CH⁶⁺ at a bond length of 1, lowest π state: a lower bound from the local energy, built term by term

An electron moves around two fixed nuclei on the z axis: A, of charge 6, at z = −0.5, and B, of charge 1, at z = 0.5. Its distances are a from A and b from B. E is the lowest level with angular momentum 1 about the z axis. In atomic units, without the constant Coulomb energy between A and B,
  H = −∇²/2 + V, with V = −6/a − 1/b.
A large variational calculation gives E ≈ −5.36547 (computed), and the continuum for this symmetry starts at 0. The task is to prove a lower bound without a basis set.

Use the prolate spheroidal coordinates λ = a + b and μ = a − b, and let p = λ² − μ², so that λ ≥ 1, −1 ≤ μ ≤ 1 and V = 10μ/p − 14λ/p. The lowest state is unique and has no nodes beyond those that its symmetry forces, so it is χ times a function of λ and μ, where χ = x + iy. As ∇²χ = 0, ∇²(χf) = χΔf, where Δf = ∇²f + 2∇χ·∇f/χ. Then
  |∇λ|² = 4(λ² − 1)/p, |∇μ|² = 4(1 − μ²)/p, ∇λ·∇μ = 0, Δλ = 16λ/p, Δμ = −16μ/p.

The local energy of φ = χ exp(−S) is
  W = Hφ/φ = V + ΔS/2 − |∇S|²/2.
For any state ψ of this form, integration by parts gives ⟨ψ|H − W|ψ⟩ = ∫|∇ψ − ψ∇φ/φ|²/2 ≥ 0, so E ≥ inf W (Barta's inequality). Here S must be finite inside the region. It may have cusps, but no kink across a surface, which would add a delta function to W. W is concave in the coefficients of S, so optimizing them is a convex problem with one constraint for each configuration, and only a few constraints are active. Adding a multiple of f to S changes W at the rate Δf/2 − ∇S·∇f. It can raise the best bound by at most its coefficient times the sum of these rates, weighted by the active constraints' Lagrange multipliers. Limits are for ε → 0⁺. Where W diverges, the constraint is that its leading coefficient is not negative, and the rates are those of that coefficient. The rates use the printed coefficients. Multipliers and optimized values are only computed. The multipliers add up to 1, apart from those where W diverges, and negligible ones are left out. “Proved” means that W ≥ the bound, with its denominators cleared, was verified rigorously for all configurations by Bernstein subdivision. Proved bounds are rounded down, and the gaps and their percentages come from the bounds and E as printed.

Start with S = αλ + βμ, for which
  W = −2α²(λ² − 1)/p − 2β²(1 − μ²)/p + 2(4α − 7)λ/p + 2(5 − 4β)μ/p.
With β = 1.25 and α = 1.75, E ≥ −6.13 is proved, which leaves a gap of 0.76 to the computed E.
At the optimum, the active constraints are:
  (1) λ = 3, μ = 1 (on the axis, 1.0 from B): W = −2α² + 3α − β − 4, multiplier 1
  (2) λ = 1, μ = ε − 1 (at A): εW → 4α + 4β − 12, multiplier 0.62
  (3) λ = 1 + ε, μ = 1 (at B): εW → 4α − 4β − 2, multiplier 0.37
Constraint (1) lies on μ = 1, where
  W = −2α² + 2(5 − 4β)/(λ² − 1) + 2(4α − 7)λ/(λ² − 1).

Each new term comes from a scan of simple ones, with constants sized from the variational wave function. Every candidate in turn is added, with all the coefficients roughly optimized, and one is picked by how much of the gap it closes, with a penalty for a long Δf. The other candidates shown are sampled afterwards, favouring those that gain, but leaving out any that beat it or nearly tie. Pairs of the candidates shown are tried too, though some may be skipped. A pair is kept only if it looks clearly better than those tried that include the term picked and have no tiny coefficient. The search also tries dropping a term that it added earlier, or changing any constant in it. These tries are reported only when they are adopted.

Round 1. About 50 candidates are tried for a term γf, including these:
  f = 1/(3 − μ), Δf = (8(1 − μ²)/(3 − μ)³ − 16μ/(3 − μ)²)/p.
  f = ln(λ), Δf = 4(1/λ² + 3)/p.
  f = ln(3 − μ²), Δf = (8(5μ² − 1)/(3 − μ²) + 16(μ⁴ − μ²)/(3 − μ²)²)/p.
  f = ln(5 + λ), Δf = (16λ/(5 + λ) − 4(λ² − 1)/(5 + λ)²)/p.
With all the coefficients optimized again:
  f | rates at (1), (2), (3) | weighted sum | best γ | bound
  1/(3 − μ) | −0.25, 0.25, −1 | −0.47 | −2.5 | −5.40
  ln(λ) | −1.6, 4, 4 | 2.4 | no gain (meaning under about 1% of what is left to gain)
  ln(3 − μ²) | 1, 4, 4 | 5.0 | 0.24 | −5.45
  ln(5 + λ) | −0.53, 0.67, 0.67 | 0.13 | no gain
Keep 1/(3 − μ), so that S = αλ + βμ + γ/(3 − μ).
With γ = −2.5, β = 1.598 and α = 1.59, E ≥ −5.401 is proved, which leaves a gap of 0.036.
At the optimum, the active constraints are:
  (1) λ = 1.81, μ = −0.23 (0.79 from A): multiplier 0.77
  (2) λ = 1.8, μ = −1 (on the axis, 0.40 from A): W = −2α² + 45α/7 + 25β/7 + 25γ/112 − 110/7, multiplier 0.23
Constraint (2) lies on μ = −1, where
  W = −2α² + (16β + γ − 20)/(2(λ² − 1)) + 2(4α − 7)λ/(λ² − 1).

Round 2. About 45 candidates are tried for a term δf, including these:
  f = 1/λ, Δf = −8(1/λ³ + 1/λ)/p.
  f = ln(3 + μ), Δf = (4(μ² − 1)/(3 + μ)² − 16μ/(3 + μ))/p.
  f = λ/(2 + λ), Δf = (16λ/(2 + λ) + 8(1 − 3λ²)/(2 + λ)² + 8(λ³ − λ)/(2 + λ)³)/p.
  f = μ⁶, Δf = 24(5μ⁴ − 9μ⁶)/p.
  f = ln(10 + λ²), Δf = (8(5λ² − 1)/(10 + λ²) + 16(λ² − λ⁴)/(10 + λ²)²)/p.
  f = μ⁴/λ², Δf = 24(2μ²/λ² − μ⁴/λ⁴ − 5μ⁴/λ²)/p.
With all the coefficients optimized again:
  f | rates at (1), (2) | weighted sum | best δ | bound
  1/λ | 0.48, 0.66 | 0.52 | 0.037 | −5.381
  ln(3 + μ) | −0.45, 1.8 | 0.068 | 0.035 | −5.398
  λ/(2 + λ) | −0.10, −0.14 | −0.11 | −0.28 | −5.368
  μ⁶ | 0.053, −21 | −4.8 | −0.00029 | −5.399
  ln(10 + λ²) | 0.11, 0.17 | 0.12 | 0.25 | −5.371
  μ⁴/λ² | 0.13, −3.3 | −0.66 | −0.0013 | −5.399
Keep λ/(2 + λ), so that S = αλ + βμ + γ/(3 − μ) + δλ/(2 + λ).
With δ = −0.284, γ = −2.44, β = 1.5919 and α = 1.62404, E ≥ −5.3677 is proved, which leaves a gap of 0.0022.
At the optimum, the active constraints are:
  (1) λ = 2.32, μ = −0.22 (1.1 from A): multiplier 0.728
  (2) λ = 1.32, μ = −0.22 (0.55 from A): multiplier 0.19
  (3) λ = 1.33, μ = −1 (on the axis, 0.17 from A): multiplier 0.08
  (4) λ = 2.3, μ = −1 (on the axis, 0.65 from A): multiplier 0.002

Round 3. About 35 candidates are tried for a term ηf, including these:
  f = 1/λ.
  f = 1/(3 + μ), Δf = (16μ/(3 + μ)² + 8(1 − μ²)/(3 + μ)³)/p.
  f = ln(3 − μ²).
  f = μ³, Δf = 24(μ − 3μ³)/p.
  f = λ/(0.5 + λ), Δf = (16λ/(0.5 + λ) + 8(1 − 3λ²)/(0.5 + λ)² + 8(λ³ − λ)/(0.5 + λ)³)/p.
  f = μ², Δf = 8(1 − 5μ²)/p.
One more from the sample is left out, because its weighted sum of rates is unreliable.
With all the coefficients optimized again:
  f | rates at (1), (2), (3), (4) | weighted sum | best η | bound
  1/λ | 0.590, −1.23, −2.57, 0.723 | −0.0083 | no gain
  1/(3 + μ) | 0.12, 0.36, −2.6, −0.47 | −0.053 | −0.033 | −5.36667
  ln(3 − μ²) | −0.34, −1.1, 10, 1.9 | 0.35 | 0.0050 | −5.36678
  μ³ | −0.56, −1.8, 31, 5.6 | 1.7 | 0.0010 | −5.36657
  λ/(0.5 + λ) | −0.184, 0.379, 0.800, −0.224 | 0.0016 | no gain
  μ² | 0.99, 3.1, −21, −3.7 | −0.38 | −0.0054 | −5.36638
Keep μ², so that S = αλ + βμ + γ/(3 − μ) + δλ/(2 + λ) + ημ².
With η = −0.005, δ = −0.285, γ = −2.19, β = 1.56702 and α = 1.6239, E ≥ −5.36641 is proved, which leaves a gap of 0.00094.

In all, S = 1.6239λ + 1.56702μ − 2.19/(3 − μ) − 0.285λ/(2 + λ) − 0.005μ²
gives E ≥ −5.36641. The gap is 0.12% of the first one, and 0.018% of the binding energy. Optimized, all the terms give −5.36638, and leaving out one that was added earlier would give:
  without 1/(3 − μ): −5.415
  without λ/(2 + λ): −5.398